Order of two Bloch levels at Γ in a tetragonal lattice with space group P4nc

A particle in the infinite continuum has H = −∇² + V, with

V = −0.4 C₁ + 0.6 C₂ − 0.4 C₃ − 0.3 C₄
C₁ = cos 2z
C₂ = cos x cos z + cos y cos z
C₃ = cos x sin z + cos y sin z
C₄ = sin 2x sin y − sin x sin 2y

The coordinates are the phases bᵢ·r of the cell's reciprocal basis, so ∇² = ∂x² + ∂y² + 0.25∂z², with energies in units of ħ²b₁²/2m. Reciprocal vectors G = (h, j, l) have integer entries, and |G|² = h² + j² + 0.25l².

At Bloch vector k = (0, 0, 0), sector A is even under (x, y, z) → (−y + π, −x + π, z + π), and odd under (−x + π, y + π, z + π). Sector B is even under (−y + π, −x + π, z + π), and odd under (y + π, x + π, z + π). Bound their lowest levels, E_A and E_B, and Δ = E_B − E_A.

Bounds are rounded outwards (lower ones down, upper ones up). Percentages, and bounds on Δ for this V, come from the printed numbers.

Term by term V ≥ −(0.4×1 + 0.6×2 + 0.4×2 + 0.3×2) = −3, and subdividing the cell proves V ≥ v = −1.72.

Sector A has symmetrized waves of kinetic energy 1, 2, 2, …, of which 13 are needed.

function | kinetic energy t | mean square
f₁ = cos x − cos y | 1 | 1
f₂ = sin x sin y | 2 | 1/4
f₃ = cos x cos 2z − cos y cos 2z | 2 | 1/2
f₄ = sin x sin y cos 2z | 3 | 1/8
f₅ = cos 2x cos z − cos 2y cos z | 4.25 | 1/2
f₆ = cos 2x sin z − cos 2y sin z | 4.25 | 1/2
f₇ = cos x cos 4z − cos y cos 4z | 5 | 1/2
f₈ = cos 2x cos 3z − cos 2y cos 3z | 6.25 | 1/2
f₉ = cos 2x sin 3z − cos 2y sin 3z | 6.25 | 1/2
f₁₀ = sin 2x sin 2y | 8 | 1/4
f₁₁ = sin 2x sin 2y cos 2z | 9 | 1/8
f₁₂ = sin 3x sin y + sin x sin 3y | 10 | 1/2
f₁₃ = sin 3x sin y cos 2z + sin x sin 3y cos 2z | 11 | 1/4

C₁f₁ = f₃
C₂f₁ = (1/2) f₅
C₃f₁ = (1/2) f₆
C₄f₁ = f₂ − f₁₀ + (1/2) f₁₂
Vf₁ = −0.3 f₂ − 0.4 f₃ + 0.3 f₅ − 0.2 f₆ + 0.3 f₁₀ − 0.15 f₁₂
C₁f₃ = (1/2) f₁ + (1/2) f₇
C₂f₃ = (1/4) f₅ + (1/4) f₈
C₃f₃ = −(1/4) f₆ + (1/4) f₉
C₄f₃ = f₄ − f₁₁ + (1/2) f₁₃
Vf₃ = −0.2 f₁ − 0.3 f₄ + 0.15 f₅ + 0.1 f₆ − 0.2 f₇ + 0.15 f₈ − 0.1 f₉ + 0.3 f₁₁ − 0.15 f₁₃

So f₁ has energy θ = 1, and squared couplings (after normalization) w₂ = 0.3²/4 = 0.0225, w₃ = 0.4²/2 = 0.08, w₅ = 0.3²/2 = 0.045, w₆ = 0.2²/2 = 0.02, w₁₀ = 0.3²/4 = 0.0225 and w₁₂ = 0.15²/2 = 0.01125. Orthogonal to f₁ and f₃, H ≥ t + v ≥ 2 − 1.72 = 0.28. So E = 0.246 is a lower bound if the Schur complement of H − E on f₁ and f₃ is nonnegative. Each other function lowers that by at most the product of its couplings over t + v − E, which leaves [[a, b], [b, c]], with
a = 0.754 − 0.0225/0.034 − 0.065/2.284 − 0.0225/6.034 − 0.01125/8.034 ≥ 0.0586
c = 0.877 − 0.01125/1.034 − 0.01625/2.284 − 0.02/3.034 − 0.01625/4.284 − 0.01125/7.034 − 0.005625/9.034 ≥ 0.8463
|b| = |−0.2 − 0.0125/2.284| ≤ 0.2055
As a > 0 and ac ≥ b², E_A ≥ 0.246. From above, f₁ + u f₃ has energy (1 − 0.4 u + u²)/(1 + 0.5 u²), and u = 0.37 gives E_A ≤ 0.926.

Sector B starts at t = 1, 1.25, 1.25, …, of which 21 are needed.

function | t | mean square
g₁ = sin x + sin y | 1 | 1
g₂ = sin x cos 2z + sin y cos 2z | 2 | 1/2
g₃ = sin(x − y) | 2 | 1/2
g₄ = sin(x + y) sin z | 2.25 | 1/4
g₅ = sin(x + y) cos z | 2.25 | 1/4
g₆ = sin(x − y) cos 2z | 3 | 1/4
g₇ = sin 2x − sin 2y | 4 | 1
g₈ = sin 2x sin z + sin 2y sin z | 4.25 | 1/2
g₉ = sin 2x cos z + sin 2y cos z | 4.25 | 1/2
g₁₀ = sin(x + y) sin 3z | 4.25 | 1/4
g₁₁ = sin(x + y) cos 3z | 4.25 | 1/4
g₁₂ = sin 2x cos 2z − sin 2y cos 2z | 5 | 1/2
g₁₃ = sin x cos 4z + sin y cos 4z | 5 | 1/2
g₁₄ = sin 2x sin 3z + sin 2y sin 3z | 6.25 | 1/2
g₁₅ = sin 2x cos 3z + sin 2y cos 3z | 6.25 | 1/2
g₁₆ = sin(2x − 2y) | 8 | 1/2
g₁₇ = sin(2x − 2y) cos 2z | 9 | 1/4
g₁₈ = sin(3x + y) − sin(x + 3y) | 10 | 1
g₁₉ = sin(3x − y) + sin(x − 3y) | 10 | 1
g₂₀ = sin(3x + y) cos 2z − sin(x + 3y) cos 2z | 11 | 1/2
g₂₁ = sin(3x − y) cos 2z + sin(x − 3y) cos 2z | 11 | 1/2

C₁g₁ = g₂
C₂g₁ = g₅ + (1/2) g₉
C₃g₁ = g₄ + (1/2) g₈
C₄g₁ = −(1/2) g₃ + (1/2) g₇ − (1/2) g₁₆ − (1/4) g₁₈ + (1/4) g₁₉
Vg₁ = −0.4 g₂ + 0.15 g₃ − 0.4 g₄ + 0.6 g₅ − 0.15 g₇ − 0.2 g₈ + 0.3 g₉ + 0.15 g₁₆ + 0.075 g₁₈ − 0.075 g₁₉
C₁g₂ = (1/2) g₁ + (1/2) g₁₃
C₂g₂ = (1/2) g₅ + (1/4) g₉ + (1/2) g₁₁ + (1/4) g₁₅
C₃g₂ = −(1/2) g₄ − (1/4) g₈ + (1/2) g₁₀ + (1/4) g₁₄
C₄g₂ = −(1/2) g₆ + (1/2) g₁₂ − (1/2) g₁₇ − (1/4) g₂₀ + (1/4) g₂₁
Vg₂ = −0.2 g₁ + 0.2 g₄ + 0.3 g₅ + 0.15 g₆ + 0.1 g₈ + 0.15 g₉ − 0.2 g₁₀ + 0.3 g₁₁ − 0.15 g₁₂ − 0.2 g₁₃ − 0.1 g₁₄ + 0.15 g₁₅ + 0.15 g₁₇ + 0.075 g₂₀ − 0.075 g₂₁

Here θ = 1, and w₂ = 0.4²/2 = 0.08, w₃ = 0.15²/2 = 0.01125, w₄ = 0.4²/4 = 0.04, w₅ = 0.6²/4 = 0.09, w₇ = 0.15² = 0.0225, w₈ = 0.2²/2 = 0.02, w₉ = 0.3²/2 = 0.045, w₁₆ = 0.15²/2 = 0.01125, w₁₈ = 0.075² = 0.005625 and w₁₉ = 0.075² = 0.005625. Keeping g₁ and g₂, with E = −0.48 below 1.25 − 1.72:
a = 1.48 − 0.01125/0.76 − 0.13/1.01 − 0.0225/2.76 − 0.065/3.01 − 0.01125/6.76 − 0.01125/8.76 ≥ 1.303
c = 1.24 − 0.0325/1.01 − 0.005625/1.76 − 0.04875/3.01 − 0.03125/3.76 − 0.01625/5.01 − 0.005625/7.76 − 0.005625/9.76 ≥ 1.175
|b| = |−0.2 − 0.025/1.01 − 0.0125/3.01| ≤ 0.229
As a > 0 and ac ≥ b², E_B ≥ −0.48. From above, g₁ + u g₂ has energy (1 − 0.4 u + u²)/(1 + 0.5 u²), and u = 0.37 gives E_B ≤ 0.93.

So far −1.406 ≤ Δ ≤ 0.684, which leaves the order open. Now let P project on a sector's n functions of least kinetic energy, listed above or not. Ritz's upper bound ignores the rest. Schur's lower bound keeps the couplings to them, but lowers V to −1.72 among them. Aronszajn's lowers W = V + 1.72 ≥ 0 to WP(PWP)⁻¹PW, and also bounds the second level, which Temple's inequality needs.

sector | n | Ritz (upper) | Schur | Aronszajn | Temple | (upper − best lower)/splitting | time
A | 1 | 1.00 | 0.15 | 0.20 | no bound | 703% | 4 ms
A | 4 | 0.907 | 0.839 | 0.845 | 0.550 | 55% | 4 ms
A | 11 | 0.8806 | 0.8721 | 0.8723 | 0.8373 | 7.3% | 5 ms
A | 27 | 0.8758 | 0.8741 | 0.8741 | 0.8634 | 1.5% | 6 ms
A | 65 | 0.874423 | 0.874410 | 0.874410 | 0.874244 | 0.011% | 14 ms
A | 145 | 0.87441194 | 0.87441189 | 0.87441189 | 0.87441092 | 4.4×10⁻⁵% | 40 ms
B | 1 | 1.00 | −0.48 | −0.48 | no bound | 1301% | 3 ms
B | 3 | 1.00 | 0.09 | 0.18 | no bound | 721% | 4 ms
B | 8 | 0.804 | 0.674 | 0.713 | no bound | 80% | 4 ms
B | 23 | 0.7671 | 0.7584 | 0.7588 | 0.1988 | 7.3% | 6 ms
B | 55 | 0.7620 | 0.7603 | 0.7604 | 0.6078 | 1.4% | 12 ms
B | 123 | 0.760666 | 0.760651 | 0.760651 | 0.758101 | 0.013% | 38 ms
B | 227 | 0.76065275 | 0.76065240 | 0.76065240 | 0.76055644 | 0.00031% | 0.1 s

Hence −0.11375954 ≤ Δ ≤ −0.11375914, and B is lower. Among all the levels at this k (uncertified), E_A is band 10 and E_B is shared by bands 6 and 7.

First-order perturbation theory gives Δ = 0, missing the splitting. Second order gives 1 − 0.1025/1 − 0.065/3.25 − 0.0225/7 − 0.01125/9 ≈ 0.8730 for A, which is provably too low, by about 1.2% of |Δ|. For B it gives 1 − 0.09125/1 − 0.13/1.25 − 0.0225/3 − 0.065/3.25 − 0.01125/7 − 0.01125/9 ≈ 0.7744, which is provably too high, by about 12% of |Δ|.

By Hellmann–Feynman, ⟨C⟩ is a level's slope in that term's amplitude. Every term has mean 0 in f₁ and g₁. The means in the converged states are uncertified, and the last column is proved.

term | mean in state A | in state B | Δ without the term
C₁ | 0.36 | 0.40 | [−0.0966, −0.0965]
C₂ | −0.07 | −0.39 | [−0.0118, −0.0117]
C₃ | 0.02 | 0.11 | [−0.0957, −0.0956]
C₄ | 0.18 | 0.12 | [−0.123, −0.122]